Three strictly correlated electrons in a nanocrystal of 15 cubes

In continuous space, the density ρ is constant on unit cubes, listed with their lowest corners: A (1,1,0) 0.2, B (0,2,0) 0.2, C (1,2,0) 0.45, D (1,0,1) 0.1, E (0,1,1) 0.15, F (1,1,1) 0.2, G (2,1,1) 0.2, H (0,2,1) 0.15, J (1,2,1) 0.25, K (2,2,1) 0.2, L (1,3,1) 0.15, M (0,1,2) 0.1, P (2,1,2) 0.5, Q (1,3,2) 0.1, R (1,3,3) 0.05. Pairs at distance d repel with w = 1/d. V is the least mean repulsion of any plan, a joint distribution of the 3 positions with density ρ.

Bounds on V are rounded outwards (lower ones down, upper ones up). Gaps come from the printed numbers.

With ∫rρ = (4.8, 6.25, 4.45) and ∫r²ρ = 32.80, the mean d² of a pair is at most (32.80 − 81.91/3) ≈ 5.50, which would need a fixed centre of mass. As w is falling and convex in d², V ≥ 1.279.

A plan on cell centres becomes a continuous one, with the same distances, when all particles slide together across their cells. This one gives V ≤ 1.529:
probability | cells | d² | repulsion, rounded
0.15 | AJP | 2, 5, 3 | 0.7071 + 0.4472 + 0.5774 = 1.7317
0.05 | ALP | 5, 5, 6 | 0.4472 + 0.4472 + 0.4082 = 1.3026
0.1 | BFK | 3, 5, 2 | 0.5774 + 0.4472 + 0.7071 = 1.7317
0.1 | BJP | 2, 9, 3 | 0.7071 + 0.3333 + 0.5774 = 1.6178
0.1 | CEP | 3, 6, 5 | 0.5774 + 0.4082 + 0.4472 = 1.4328
0.05 | CFQ | 2, 5, 5 | 0.7071 + 0.4472 + 0.4472 = 1.6015
0.05 | CFR | 2, 10, 8 | 0.7071 + 0.3162 + 0.3536 = 1.3769
0.1 | CGM | 3, 6, 5 | 0.5774 + 0.4082 + 0.4472 = 1.4328
0.05 | CGQ | 3, 5, 6 | 0.5774 + 0.4472 + 0.4082 = 1.4328
0.05 | CHP | 2, 6, 6 | 0.7071 + 0.4082 + 0.4082 = 1.5235
0.05 | CLP | 2, 6, 6 | 0.7071 + 0.4082 + 0.4082 = 1.5235
0.1 | DHK | 5, 5, 4 | 0.4472 + 0.4472 + 0.5000 = 1.3944
0.05 | EGL | 4, 5, 5 | 0.5000 + 0.4472 + 0.4472 = 1.3944

For a lower bound, take any plan and round each coordinate up or down at random, independently and without bias, to a mesh of spacing h. That adds a variance of h²/6 on average, so if w″ ≤ κ the repulsion rises by at most κh²/6 for each pair and axis, or 3κh²/2 in all. Lowering 1/d to (3c² − d²)/(2c³) for d < c makes κ = 2/c³. Whatever the plan, each cell's weight goes equally to its corners, giving node occupations m. So for any potential u on the nodes, the rounded plan costs at least the mesh bound, Σmu + min(repulsion − Σu), minimized over all their configurations. For h = 1 and c = 2.5, with an optimal u rounded:
y = 1, z = 0, x = 1, 2: m = 0.025, 0.025; u = 0.271, 0.273
y = 2, z = 0, x = 0, 1, 2: m = 0.025, 0.10625, 0.08125; u = 0.191, 0.355, 0.368
y = 3, z = 0, x = 0, 1, 2: m = 0.025, 0.08125, 0.05625; u = 0.151, 0.3, 0.302
y = 0, z = 1, x = 1, 2: m = 0.0125, 0.0125; u = 0.211, 0.215
y = 1, z = 1, x = 0, 1, 2, 3: m = 0.01875, 0.08125, 0.0875, 0.025; u = 0.254, 0.415, 0.428, 0.28
y = 2, z = 1, x = 0, 1, 2, 3: m = 0.0625, 0.2, 0.1875, 0.05; u = 0.344, 0.514, 0.539, 0.368
y = 3, z = 1, x = 0, 1, 2, 3: m = 0.04375, 0.15, 0.13125, 0.025; u = 0.283, 0.445, 0.457, 0.309
y = 4, z = 1, x = 1, 2: m = 0.01875, 0.01875; u = 0.24, 0.244
y = 0, z = 2, x = 1, 2: m = 0.0125, 0.0125; u = 0.213, 0.211
y = 1, z = 2, x = 0, 1, 2, 3: m = 0.03125, 0.06875, 0.125, 0.0875; u = 0.25, 0.407, 0.423, 0.278
y = 2, z = 2, x = 0, 1, 2, 3: m = 0.05, 0.10625, 0.16875, 0.1125; u = 0.339, 0.516, 0.529, 0.362
y = 3, z = 2, x = 0, 1, 2, 3: m = 0.01875, 0.08125, 0.0875, 0.025; u = 0.279, 0.437, 0.452, 0.296
y = 4, z = 2, x = 1, 2: m = 0.03125, 0.03125; u = 0.242, 0.24
y = 1, z = 3, x = 0, 1, 2, 3: m = 0.0125, 0.0125, 0.0625, 0.0625; u = 0.132, 0.256, 0.269, 0.174
y = 2, z = 3, x = 0, 1, 2, 3: m = 0.0125, 0.0125, 0.0625, 0.0625; u = 0.173, 0.345, 0.358, 0.221
y = 3, z = 3, x = 1, 2: m = 0.01875, 0.01875; u = 0.279, 0.293
y = 4, z = 3, x = 1, 2: m = 0.01875, 0.01875; u = 0.132, 0.145
y = 3, z = 4, x = 1, 2: m = 0.00625, 0.00625; u = 0.069, 0.076
y = 4, z = 4, x = 1, 2: m = 0.00625, 0.00625; u = 0, 0.003
Rounded down, Σmu is 1.1339 and the minimum is 0.0560, with particles at (2, 2, 1), (2, 2, 1) and (1, 3, 4).

Finer meshes, with upper bounds from sliding plans across cells of side h (the best of which stands for V in gap/V), give
h | nodes | c | mesh bound | 3κh²/2, rounded up | V ≥ | V ≤ | gap/V | time
1 | 56 | 2.5 | 1.189 | 0.192 | 0.997 | 1.529 | 38% | 0.06 s
1/2 | 255 | 2.2 | 1.299 | 0.071 | 1.228 | 1.406 | 13% | 2 s
None of these lower bounds beats the first one, from the moments.

Averages over the finest plan (uncertified):
one electron in | the others' centre | nearest neighbour
A, around (1.5, 1.5, 0.5) | (1.8, 2.3, 2.0) | 1.9
B, around (0.5, 2.5, 0.5) | (1.9, 1.9, 1.8) | 1.9
C, around (1.5, 2.5, 0.5) | (1.7, 1.9, 2.0) | 1.9
D, around (1.5, 0.5, 1.5) | (1.5, 2.5, 1.2) | 2.1
E, around (0.5, 1.5, 1.5) | (2.1, 2.3, 1.4) | 2.0
F, around (1.5, 1.5, 1.5) | (1.6, 2.6, 1.4) | 1.8
G, around (2.5, 1.5, 1.5) | (1.1, 2.5, 1.6) | 1.9
H, around (0.5, 2.5, 1.5) | (2.1, 1.9, 1.5) | 1.9
J, around (1.5, 2.5, 1.5) | (1.8, 1.7, 1.4) | 1.8
K, around (2.5, 2.5, 1.5) | (1.0, 1.9, 1.2) | 1.9
L, around (1.5, 3.5, 1.5) | (1.7, 1.6, 1.6) | 2.0
M, around (0.5, 1.5, 2.5) | (1.8, 2.3, 1.0) | 2.2
P, around (2.5, 1.5, 2.5) | (1.3, 2.3, 1.0) | 2.1
Q, around (1.5, 3.5, 2.5) | (1.7, 1.8, 1.1) | 2.2
R, around (1.5, 3.5, 3.5) | (1.8, 1.9, 1.2) | 2.7